Bounds from concavity in the extended Hubbard model of poly(1,3-cyclobutadienylene vinylene)

An infinite chain of C6H4 units is modelled by one π orbital on each of the sites A, B, C, D, E, F (carbon). Each cell's bonds, with the far end's cell offset in brackets, are of three types:
  α: E–F, with t = 2.6
  β: A–B, A–D, B–C, C–D, with t = 2.4
  γ: C–E, F–A(1), with t = 2.2
Coordination numbers are 3 for A and C, and 2 for B, D, E and F.

  H = Σ_bonds [−t T_ij + V q_i q_j] + Σ_sites (U/2) q_i²,

with T_ij = Σ_σ (c†_iσ c_jσ + h.c.) and q_i = n_i − 1. Here V = 2 and U = 6. Energies are in eV. There is n = 1 electron per site, and e is the ground-state energy per site. What do energy bounds at other values of U prove about w = ⟨∂H/∂U⟩ per site, in any ground state at U = 6?

Bounds on e and w are rounded outwards (lower ones down, upper ones up). Gaps come from the printed numbers.

Here w = (1/6)⟨q_i² on A and C⟩ + (1/6)⟨q_i² on B and D⟩ + (1/6)⟨q_i² on E and F⟩, averaged over equivalent terms. The ground state at U = 6 is a trial state at any other U, so e(U) ≤ e(6) + (U − 6)w. A lower bound at a larger U therefore limits w from below, and one at a smaller U from above.

Lower bounds come from Anderson's argument. In a symmetry-averaged state equivalent terms have equal means, so one cell of H has the same mean as any cluster operator h with the same total coefficient for each type of term. That mean is at least the lowest level of h over all particle numbers. The equivalent sites are A ~ C, B ~ D and E ~ F. The coefficients are optimized on the sites B0 C0 E0 F0, and then on E0 F0 A1 B1 C1 D1 E1 F1, in 3 s a point. Sites are named by position, so B1 is site B of cell 1. Upper bounds are from matrix-product states of bond dimension up to 56. The gap between the two is given relative to the energy that the upper bound gains over uncorrelated sites, filled at random so as to minimize just the on-site terms. These have energy 0.

At U = 6, with sites numbered from 1 as listed, the coefficients on four sites round to
  h = −2.6 T_34 − 9.6 T_12 − 4.4 T_23 + 6 q_2² + 6 q_1² + 6.58 q_3² − 0.58 q_4² + 2 q_3 q_4 + 8 q_1 q_2 + 4 q_2 q_3.
With 0, 1, 2, … electrons the lowest levels are about 32.00, 5.33, −12.75, −19.96, −22.141, −19.96, −12.75, 5.33, 32.00. The proved minimum gives e ≥ −22.1409/6 ≥ −3.691.

At U = 12, the coefficients on four sites round to
  h = −2.6 T_34 − 9.6 T_12 − 4.4 T_23 + 12 q_2² + 12 q_1² + 13.89 q_3² − 1.89 q_4² + 2 q_3 q_4 + 8 q_1 q_2 + 4 q_2 q_3.
The levels are about 50.00, 17.25, −4.36, −15.923, −15.925, −15.923, −4.36, 17.25, 50.00. The proved minimum gives e ≥ −15.9249/6 ≥ −2.655.

The table's other lower bounds, including all those on 8 sites, come from separate certificates that are not shown. Unless stated otherwise, what follows uses the better lower bound in each row.
U | lower bound, 4 sites | lower bound, 8 sites | upper bound | gap
0 | −5.240 | −3.840 | – | –
1.5 | −4.799 | −3.290 | – | –
3 | −4.395 | −2.811 | −2.745 | 2.4%
4.5 | −4.026 | −2.441 | – | –
6 | −3.691 | −2.174 | −2.084 | 4.3%
9 | −3.116 | −1.740 | – | –
12 | −2.655 | −1.419 | −1.372 | 3.4%
18 | −1.994 | −1.010 | – | –
24 | −1.565 | −0.775 | – | –

The chords from U = 6 are:
  to 0: w ≤ (−2.084 + 3.840)/6 ≤ 0.293
  to 1.5: w ≤ (−2.084 + 3.290)/4.5 ≤ 0.268
  to 3: w ≤ (−2.084 + 2.811)/3 ≤ 0.243
  to 4.5: w ≤ (−2.084 + 2.441)/1.5 ≤ 0.238
  to 9: w ≥ (−1.740 + 2.084)/3 ≥ 0.114
  to 12: w ≥ (−1.419 + 2.084)/6 ≥ 0.110
  to 18: w ≥ (−1.010 + 2.084)/12 ≥ 0.089
  to 24: w ≥ (−0.775 + 2.084)/18 ≥ 0.072
So 0.114 ≤ w ≤ 0.238, from U = 9 and 4.5. The trial state has 0.163 (uncertified). With four sites the range is 0.028 to 0.526.

At U = 3 the best chords go to 4.5 and 1.5: w ≥ (−2.441 + 2.745)/1.5 ≥ 0.202 and w ≤ (−2.745 + 3.290)/1.5 ≤ 0.364, against 0.316 in the trial state.
At U = 12 the best chords go to 18 and 9: w ≥ (−1.010 + 1.372)/6 ≥ 0.060 and w ≤ (−1.372 + 1.740)/3 ≤ 0.123, against 0.084 in the trial state.
Thus w falls by at least 0.079 from U = 3 to 12. Concavity also fills in the table: e(7.5) is at least the average of −2.174 and −1.740, so at least −1.957, and at most −2.084 + 1.5 × (0.238) ≤ −1.727 eV.